Keeping one direction of a positive remainder for a quartic single well

(a) A particle on the line has H = −d²/dx² + V with V = x⁴/4 + x (ħ²/2m = 1). E₀ is its lowest energy. Compare V with a solvable potential, then improve that bound by the Cauchy–Schwarz inequality.
(b) As in (a), with V = 4x⁴ + x.

Bounds are rounded outwards (lower ones down, upper ones up). Percentages come from the rounded numbers as printed.

(a) With the harmonic potential V₀ = x² + x, H₀ has levels eₙ = (2n + 1) − 1/4. It has φ = e^(−(x + 1/2)²/2) at energy e₀ = 3/4 and a gap Δ = 2 above it. The remainder P = V − V₀ + 1 is nonnegative,
  V − V₀ + 1 = x⁴/4 − x² + 1 = (1/4)(x² − 2)² ≥ 0
and dropping it gives E₀ ≥ 3/4 − 1 = −1/4.

Keep instead P ≥ |Pφ⟩⟨Pφ|/⟨P⟩ and H₀ ≥ e₀ + Δ(1 − |φ⟩⟨φ|). Their sum exceeds e₀ by at least the lower eigenvalue δ of a 2 × 2 matrix on the span of φ and Pφ, with trace Δ + ⟨P²⟩/⟨P⟩ and determinant Δ⟨P⟩. Averaging over the normalized φ², x is Gaussian with mean −1/2 and variance 1/2, so ⟨x²⟩ = 3/4, ⟨x⁴⟩ = 25/16, ⟨x⁶⟩ = 331/64 and ⟨x⁸⟩ = 5937/256. Then
  ⟨P⟩ = ⟨x⁴/4 − x² + 1⟩ = 25/64 − 3/4 + 1 = 41/64
  ⟨P²⟩ = ⟨x⁸/16 − x⁶/2 + 3x⁴/2 − 2x² + 1⟩ = 5937/4096 − 331/128 + 75/32 − 3/2 + 1 = 2897/4096
  trace = 2 + (2897/4096)/(41/64) = 8145/2624 and determinant = 41/32
so E₀ ≥ −1/4 + δ = −1/4 + 8145/5248 − √((8145/5248)² − 41/32) > 0.240. From above, φ itself gives E₀ ≤ −1/4 + 41/64 = 25/64 < 0.391.

Take ψ = (1 + 3x/10)φ with φ = e^(−9(x + 1)²/20), so that ψ′/φ = −27x²/100 − 117x/100 − 3/5. Averaging over the normalized φ², x is Gaussian with mean −1 and variance 5/9, so ⟨x⟩ = −1, ⟨x²⟩ = 14/9, ⟨x³⟩ = −8/3, ⟨x⁴⟩ = 142/27, ⟨x⁵⟩ = −302/27 and ⟨x⁶⟩ = 6268/243. Then
  norm = ⟨9x²/100 + 3x/5 + 1⟩ = 7/50 − 3/5 + 1 = 27/50
  kinetic = ⟨729x⁴/10000 + 3159x³/5000 + 16929x²/10000 + 351x/250 + 9/25⟩ = 1917/5000 − 1053/625 + 13167/5000 − 351/250 + 9/25 = 36/125
  potential = ⟨9x⁶/400 + 3x⁵/20 + x⁴/4 + 9x³/100 + 3x²/5 + x⟩ = 1567/2700 − 151/90 + 71/54 − 6/25 + 14/15 − 1 = −241/2700
and E₀ ≤ (36/125 − 241/2700)/(27/50) = 2683/7290 < 0.369.

So 0.240 ≤ E₀ ≤ 0.369, a gap of 12% of the zero-point energy (1.10). Numerically (uncertified) E₀ ≈ 0.3541. On the same scale the lower bounds −0.250 and 0.240 miss it by 55% and 10%, and the upper bounds 0.391 and 0.369 by 3.4% and 1.4%. The projection recovers 81% of what dropping P lost.

(b) With the harmonic potential V₀ = 25x²/4, H₀ has levels eₙ = (5/2)(2n + 1). It has φ = e^(−5x²/4) at energy e₀ = 5/2 and a gap Δ = 5 above it. The remainder P = V − V₀ + 17/5 is nonnegative,
  V − V₀ + 17/5 = 4x⁴ − 25x²/4 + x + 17/5 = 4(x² − 7/8)² + (3/4)(x + 2/3)² + 1/240 ≥ 0
and dropping it gives E₀ ≥ 5/2 − 17/5 = −9/10.

Averaging over the normalized φ², x is Gaussian with mean 0 and variance 1/5, so ⟨x⟩ = 0, ⟨x²⟩ = 1/5, ⟨x³⟩ = 0, ⟨x⁴⟩ = 3/25, ⟨x⁵⟩ = 0, ⟨x⁶⟩ = 3/25 and ⟨x⁸⟩ = 21/125. Then
  ⟨P⟩ = ⟨4x⁴ − 25x²/4 + x + 17/5⟩ = 12/25 − 5/4 + 17/5 = 263/100
  ⟨P²⟩ = ⟨16x⁸ − 50x⁶ + 8x⁵ + 5301x⁴/80 − 25x³/2 − 83x²/2 + 34x/5 + 289/25⟩ = 336/125 − 6 + 15903/2000 − 83/10 + 289/25 = 15799/2000
  trace = 5 + (15799/2000)/(263/100) = 42099/5260 and determinant = 263/20
so E₀ ≥ −9/10 + δ = −9/10 + 42099/10520 − √((42099/10520)² − 263/20) > 1.409. From above, φ itself gives E₀ ≤ −9/10 + 263/100 = 173/100 = 1.73.

Take ψ = φ = e^(−5(x + 1/8)²/4), so that ψ′/φ = −5x/2 − 5/16. Averaging over the normalized φ², x is Gaussian with mean −1/8 and variance 1/5, so ⟨x⟩ = −1/8, ⟨x²⟩ = 69/320 and ⟨x⁴⟩ = 14233/102400. Then
  kinetic = ⟨25x²/4 + 25x/16 + 25/256⟩ = 345/256 − 25/128 + 25/256 = 5/4
  potential = ⟨4x⁴ + x⟩ = 14233/25600 − 1/8 = 11033/25600
and E₀ ≤ 5/4 + 11033/25600 = 43033/25600 < 1.681.

So 1.409 ≤ E₀ ≤ 1.681, a gap of 14% of the zero-point energy (1.93). Numerically (uncertified) E₀ ≈ 1.6311. On the same scale the lower bounds −0.900 and 1.409 miss it by 131% and 12%, and the upper bounds 1.730 and 1.681 by 5.1% and 2.6%. The projection recovers 91% of what dropping P lost.